A waveguide of width 4 with one bulge

x | 0 | 4 | 6 | 7 | 8 | 12 | 13 | 17 | 23 | 27 | 33
ceiling | 4 | 2 | 4 | 3 | 1 | 3 | 6 | 5 | 2 | 0 | −2
floor | 0 | 0 | 1 | −1 | −1 | −2 | −1 | −2 | −3 | −5 | −6

Two hard walls run straight between these heights, and level beyond them. Bound the eigenvalues λₙ of −∇² below the continuum.

Bounds are rounded outwards (lower ones down, upper ones up), and all levels with the potential V are rounded down. Gaps and percentages come from the printed numbers.

The continuum's edge is π²/16 = 0.6168503. A cross-section of width w costs at least V = π²/w², so the lowest level of −f″ + Vf is a lower bound. Trial states f(x) times the local transverse ground state instead see W = V + (π²(a² + ab + b²)/3 + (a − b)²/4)/w², where a and b are the floor's and ceiling's slopes. So every level of −f″ + Wf is an upper bound (Born–Huang).

x | w | a, b | Ww²
0 to 4 | 4 to 2 | 0, −1/2 | 13π²/12 + 1/16 = 10.75
4 to 6 | 2 to 3 | 1/2, 1 | 19π²/12 + 1/16 = 15.69
6 to 7 | 3 to 4 | −2, −1 | 10π²/3 + 1/4 = 33.15
7 to 8 | 4 to 2 | 0, −2 | 7π²/3 + 1 = 24.03
8 to 12 | 2 to 5 | −1/4, 1/2 | 17π²/16 + 9/64 = 10.63
12 to 13 | 5 to 7 | 1, 3 | 16π²/3 + 1 = 53.64
13 to 17 | 7 | −1/4, −1/4 | 17π²/16 = 10.49
17 to 23 | 7 to 5 | −1/6, −1/2 | 121π²/108 + 1/36 = 11.09
23 to 27 | 5 | −1/2, −1/2 | 5π²/4 = 12.34
27 to 33 | 5 to 4 | −1/6, −1/3 | 115π²/108 + 1/144 = 10.52

At the energy edge − κ², the solution that decays on the left starts with f′/f = κ. By Sturm, a level lies lower exactly if f has a node or ends with f′/f < −κ. In unit steps, integrate with each step's least V at κ = 0.6, and with its largest W at κ = 0.53. The integration carries unrounded values.

to x | w there | least V | f′/f | largest W | f′/f
1 | 7/2 | 0.617 | 0.600 | 0.878 | 0.683
2 | 3 | 0.806 | 0.706 | 1.195 | 0.884
3 | 5/2 | 1.097 | 0.879 | 1.721 | 1.145
4 | 2 | 1.579 | 1.120 | 2.689 | 1.513
5 | 5/2 | 1.579 | 1.147 | 3.922 | 1.884
6 | 3 | 1.097 | 0.950 | 2.510 | 1.494
7 | 4 | 0.617 | 0.688 | 3.683 | 1.820
8 | 2 | 0.617 | 0.625 | 6.007 | 2.376
9 | 11/4 | 1.305 | 0.962 | 2.657 | 1.555
10 | 7/2 | 0.806 | 0.786 | 1.405 | 1.088
11 | 17/4 | 0.546 | 0.611 | 0.868 | 0.799
12 | 5 | 0.395 | 0.469 | 0.588 | 0.594
13 | 7 | 0.201 | 0.279 | 2.146 | 1.276
14 | 7 | 0.201 | 0.173 | 0.214 | 0.493
15 | 7 | 0.201 | 0.099 | 0.214 | 0.242
16 | 7 | 0.201 | 0.039 | 0.214 | 0.091
17 | 7 | 0.201 | −0.017 | 0.214 | −0.033
18 | 20/3 | 0.201 | −0.075 | 0.249 | −0.126
19 | 19/3 | 0.222 | −0.119 | 0.276 | −0.214
20 | 6 | 0.246 | −0.147 | 0.308 | −0.309
21 | 17/3 | 0.274 | −0.152 | 0.345 | −0.434
22 | 16/3 | 0.307 | −0.121 | 0.390 | −0.665
23 | 5 | 0.347 | −0.038 | 0.443 | −1.570
24 | 5 | 0.395 | 0.098 | 0.493 | node
25 | 5 | 0.395 | 0.210 | 0.493 | –
26 | 5 | 0.395 | 0.285 | 0.493 | –
27 | 5 | 0.395 | 0.328 | 0.493 | –
28 | 29/6 | 0.395 | 0.350 | 0.450 | –
29 | 14/3 | 0.422 | 0.381 | 0.483 | –
30 | 9/2 | 0.453 | 0.416 | 0.519 | –
31 | 13/3 | 0.487 | 0.455 | 0.560 | –
32 | 25/6 | 0.526 | 0.495 | 0.606 | –
33 | 4 | 0.568 | 0.537 | 0.657 | –

The first ends above −0.6 with no node, so no level is below 0.2568. The second has a node, so λ₁ ≤ 0.3360. These and finer steps give these levels, where with V only the first is a bound:

step | levels with V | with W
1 | 0.2634, 0.3953, 0.4852, 0.5904 | 0.3310, 0.5048, 0.5874
1/4 | 0.2706, 0.4073, 0.4965, 0.6047 | 0.3205, 0.4932, 0.5732
1/32 | 0.2730, 0.4109, 0.5001, 0.60860 | 0.3178, 0.4899, 0.5694

Cutting off a lead 1.5 widths down with a Robin wall of coefficient κ leaves a tail that costs at least its threshold minus κ². So λₙ is at least the smaller of that and the cut region's n-th level, which finite elements bound by Lehmann–Goerisch. The same functions, with tails that decay at the rate κ, give upper bounds. Binding is the edge minus the upper bound.

n | κ | lower | upper | binding/edge | gap/binding
1 | 0.558 | 0.305336 | 0.305339 | 50.5% | 0.00096%
2 | 0.3888 | 0.465619 | 0.465625 | 24.5% | 0.0040%
3 | 0.2619 | 0.548204 | 0.548208 | 11.1% | 0.0058%

Neumann cuts at x = 0 and 33 leave level 4 at or above 0.6463, so exactly three levels lie below the edge. Of the binding energies of the first three, in steps of 1/32, V gives 110%, 136% and 170%, and W gives 96%, 84% and 69%. The stepped V also has one spurious level.